Where Temple's bound loses for ¹Σg⁺, ³Σu⁺ and ¹Σu⁺ in He₂H₂⁴⁺ (line with spacings R, 3R/2 and R, R = 1.5 bohr)

Two electrons move in the continuum around fixed nuclei: H(1), He(1), He(2) and H(2) lie on a line in that order, with spacings R, 3R/2 and R, where R = 1.5. In atomic units Ĥ = h₁ + h₂ + 1/r₁₂, with h = −∇²/2 − 1/r_H(1) − 2/r_He(1) − 2/r_He(2) − 1/r_H(2). Energies omit the nuclear repulsion, 2·2/1.5 + 4/2.25 + 2·2/3.75 + 1/5.25 ≈ 5.702. The point group is D∞h, of whose rotations about the z axis only multiples of 45° are used to sort the states. In each of the sectors ¹Σg⁺ (totally symmetric), ³Σu⁺ (transforming like z) and ¹Σu⁺, the levels are E₀ ≤ E₁ ≤ …, with each multiplet counted once. How is a trial function's residual spread over kinetic energy, and what does weighting it gain?

Bounds are rounded outwards (lower ones and ρ down, upper ones up), and gaps and percentages come from the printed numbers. Gaps, w and w·m are rounded up, and shares of ‖r‖² down.

Certified lower bounds on the levels of h include −3.925 (1σg), −3.709 (1σu), −2.323 (2σg) and −2.099 (2σu). Their sums bound the levels of Ĥ, as the repulsion is positive. Bazley's projection, 1/r₁₂ ≥ (Q r₁₂ Q)⁻¹ with Q spanned by the pairs of 36 orbitals, restores part of it:

sector | some low configurations without repulsion | Bazley's E₀ ≥ | Bazley's E₁ ≥
¹Σg⁺ | (1σg)² −7.850, (1σu)² −7.418, 1σg 2σg −6.248 | −7.265 | −6.515
³Σu⁺ | 1σg 1σu −7.634, 1σu 2σg −6.032, 1σg 2σu −6.024 | −7.207 | −5.698
¹Σu⁺ | 1σg 1σu −7.634, 1σu 2σg −6.032, 1σg 2σu −6.024 | −6.585 | −5.699

For a normalized ψ of K symmetrized correlated Gaussians, λ = ⟨Ĥ⟩ is an upper bound and r = (Ĥ − λ)ψ is the residual. If λ < ρ ≤ E₁, then (Ĥ − E₀)(Ĥ − ρ) ≥ 0, which gives Temple's E₀ ≥ λ − ‖r‖²/(ρ − λ). Even with half its kinetic energy, h is certified to stay above −6.9. So with T the electrons' kinetic energy and any s > 0, Ĥ + c ≥ (T + s)/2 for c = 13.8 + s/2. Dividing the product by Ĥ + c discounts the residual's short wavelengths, and gives the weighted bound E₀ ≥ λ − μ(ρ + c)/(ρ − λ) for a certified μ ≥ 2⟨r|(T + s)⁻¹|r⟩. Both norms are rounded up far enough to cover the rounding of λ.

Both norms come from m(t) = ⟨r|exp(−tT)|r⟩, in which kinetic energies above about 1/t are damped: ‖r‖² = m(0), and μ must be at least 2∫exp(−st)m(t)dt over t > 0. That integrand is convex, so trapezoids overestimate it, and any μ ≥ Σ w·m will do. The weight w is exp(−st) times the lengths of the intervals beside t, with 2/s for the unbounded one. Each sector's first table has m for several bases, and that sum for the largest, all rounded up. Its second compares some smaller bases' gaps with their error, estimated by the height δ of their λ above the best one.

¹Σg⁺ has ρ = −6.515, s = 2 and c = 14.8:

t | m, K = 16 | m, K = 64 | m, K = 256 | w | w·m
0 | 2.58 | 0.411 | 0.0687 | 1.00×10⁻⁶ | 6.87×10⁻⁸
1×10⁻⁶ | not computed | not computed | 0.00423 | 5.00×10⁻⁶ | 2.12×10⁻⁸
5×10⁻⁶ | not computed | not computed | 0.00124 | 1.90×10⁻⁵ | 2.36×10⁻⁸
2×10⁻⁵ | not computed | 0.0568 | 0.000421 | 9.50×10⁻⁵ | 4.00×10⁻⁸
0.0001 | 1.22 | 0.0220 | 0.000131 | 0.000480 | 6.29×10⁻⁸
0.0005 | 0.465 | 0.00750 | 4.64×10⁻⁵ | 0.00190 | 8.82×10⁻⁸
0.002 | 0.149 | 0.00241 | 1.94×10⁻⁵ | 0.00947 | 1.84×10⁻⁷
0.01 | 0.0396 | 0.000646 | 6.07×10⁻⁶ | 0.0471 | 2.86×10⁻⁷
0.05 | 0.00878 | 0.000139 | 1.16×10⁻⁶ | 0.172 | 2.00×10⁻⁷
0.2 | 0.00167 | 1.92×10⁻⁵ | 1.40×10⁻⁷ | 0.637 | 8.92×10⁻⁸
1 | 0.000164 | 1.22×10⁻⁶ | 4.70×10⁻⁹ | 0.244 | 1.15×10⁻⁹

The sum is at most 1.07×10⁻⁶. With μ = 1.07×10⁻⁶ and λ = −7.2549249 the gap is 1.07×10⁻⁶·8.285/0.7399249 ≤ 0.0000120, against Temple's 0.0687/0.7399249 ≤ 0.0929. So E₀ ∈ [−7.2549369, −7.2549249].

K | λ | δ | ‖r‖² | μ | Temple gap/δ | weighted gap/δ
1 | −6.830 | 0.425 | 9.90 | 0.745 | 74 | 46
2 | −7.127 | 0.128 | 8.67 | 0.229 | 111 | 24
4 | −7.202 | 0.0529 | 5.70 | 0.0946 | 157 | 22
8 | −7.241 | 0.0139 | 4.15 | 0.0302 | 411 | 25
16 | −7.2517 | 0.00322 | 2.58 | 0.00763 | 1088 | 27

³Σu⁺ has ρ = −5.698, s = 5 and c = 16.3:

t | m, K = 16 | m, K = 64 | m, K = 256 | w | w·m
0 | 1.68 | 0.306 | 0.0617 | 1.00×10⁻⁶ | 6.17×10⁻⁸
1×10⁻⁶ | not computed | not computed | 0.00209 | 5.00×10⁻⁶ | 1.05×10⁻⁸
5×10⁻⁶ | not computed | not computed | 0.000460 | 1.90×10⁻⁵ | 8.74×10⁻⁹
2×10⁻⁵ | not computed | 0.0237 | 0.000157 | 9.50×10⁻⁵ | 1.50×10⁻⁸
0.0001 | 0.469 | 0.00904 | 6.26×10⁻⁵ | 0.000480 | 3.01×10⁻⁸
0.0005 | 0.146 | 0.00282 | 2.61×10⁻⁵ | 0.00190 | 4.96×10⁻⁸
0.002 | 0.0626 | 0.000949 | 1.23×10⁻⁵ | 0.00941 | 1.16×10⁻⁷
0.01 | 0.0190 | 0.000263 | 3.93×10⁻⁶ | 0.0457 | 1.80×10⁻⁷
0.05 | 0.00430 | 5.30×10⁻⁵ | 7.58×10⁻⁷ | 0.148 | 1.13×10⁻⁷
0.2 | 0.000837 | 8.15×10⁻⁶ | 1.02×10⁻⁷ | 0.203 | 2.08×10⁻⁸

The sum is at most 6.06×10⁻⁷. With μ = 6.06×10⁻⁷ and λ = −7.20241374 the gap is 6.06×10⁻⁷·10.602/1.50441374 ≤ 0.00000428, against Temple's 0.0617/1.50441374 ≤ 0.0411. So E₀ ∈ [−7.20241802, −7.20241374].

K | λ | δ | ‖r‖² | μ | Temple gap/δ | weighted gap/δ
4 | −7.164 | 0.0384 | 5.69 | 0.0622 | 101 | 12
8 | −7.1946 | 0.00781 | 2.78 | 0.0140 | 238 | 13
16 | −7.2009 | 0.00151 | 1.68 | 0.00295 | 740 | 14
32 | −7.20221 | 0.000204 | 0.941 | 0.000440 | 3067 | 15
64 | −7.202394 | 1.97×10⁻⁵ | 0.306 | 4.87×10⁻⁵ | 10325 | 17

¹Σu⁺ has ρ = −5.699, s = 5 and c = 16.3:

t | m, K = 16 | m, K = 64 | m, K = 256 | w | w·m
0 | 1.92 | 0.399 | 0.0660 | 1.00×10⁻⁶ | 6.60×10⁻⁸
1×10⁻⁶ | not computed | not computed | 0.00829 | 5.00×10⁻⁶ | 4.15×10⁻⁸
5×10⁻⁶ | not computed | not computed | 0.00313 | 1.90×10⁻⁵ | 5.95×10⁻⁸
2×10⁻⁵ | not computed | 0.0823 | 0.00108 | 9.50×10⁻⁵ | 1.03×10⁻⁷
0.0001 | not computed | 0.0359 | 0.000330 | 0.000480 | 1.59×10⁻⁷
0.0005 | 0.379 | 0.0116 | 9.84×10⁻⁵ | 0.00190 | 1.87×10⁻⁷
0.002 | 0.177 | 0.00397 | 3.60×10⁻⁵ | 0.00941 | 3.39×10⁻⁷
0.01 | 0.0594 | 0.00114 | 1.05×10⁻⁵ | 0.0457 | 4.80×10⁻⁷
0.05 | 0.0139 | 0.000244 | 1.98×10⁻⁶ | 0.148 | 2.94×10⁻⁷
0.2 | 0.00267 | 3.59×10⁻⁵ | 2.55×10⁻⁷ | 0.203 | 5.18×10⁻⁸

The sum is at most 1.79×10⁻⁶. With μ = 1.79×10⁻⁶ and λ = −6.5133926 the gap is 1.79×10⁻⁶·10.601/0.8143926 ≤ 0.0000234, against Temple's 0.0660/0.8143926 ≤ 0.0811. So E₀ ∈ [−6.5134160, −6.5133926].

K | λ | δ | ‖r‖² | μ | Temple gap/δ | weighted gap/δ
1 | −6.142 | 0.371 | 8.07 | 0.492 | 49 | 32
2 | −6.387 | 0.126 | 6.97 | 0.169 | 80 | 21
4 | −6.457 | 0.0564 | 4.88 | 0.0763 | 114 | 19
8 | −6.492 | 0.0214 | 3.62 | 0.0312 | 213 | 19

At most 2.72 m(t) of ‖r‖² can lie at kinetic energies T < 1/t, so the rest lies higher. That share is shown for the largest basis, using a lower bound on its ‖r‖². The table also gives the factors by which the error and the two norms fall as K grows, and the enclosure's width relative to the ionization energy (the ion's ground energy, from a separate trial function, less this level's upper bound: −3.924 + 7.254 = 3.330 for ¹Σg⁺, −3.924 + 7.202 = 3.278 for ³Σu⁺, −3.924 + 6.513 = 2.589 for ¹Σu⁺).

sector | share of ‖r‖² | K | δ falls by | μ by | ‖r‖² by | width | seconds for the largest basis
¹Σg⁺ | 1 − 2.72·0.00423/0.0684 ≥ 83% at T > 1000000 | 4 → 16 | 16 | 12 | 2.2 | 0.00036% | 100
³Σu⁺ | 1 − 2.72·0.00209/0.0615 ≥ 90% at T > 1000000 | 16 → 64 | 77 | 61 | 5.5 | 0.00013% | 88
¹Σu⁺ | 1 − 2.72·0.00313/0.0658 ≥ 87% at T > 200000 | 2 → 8 | 5.9 | 5.4 | 1.9 | 0.00090% | 92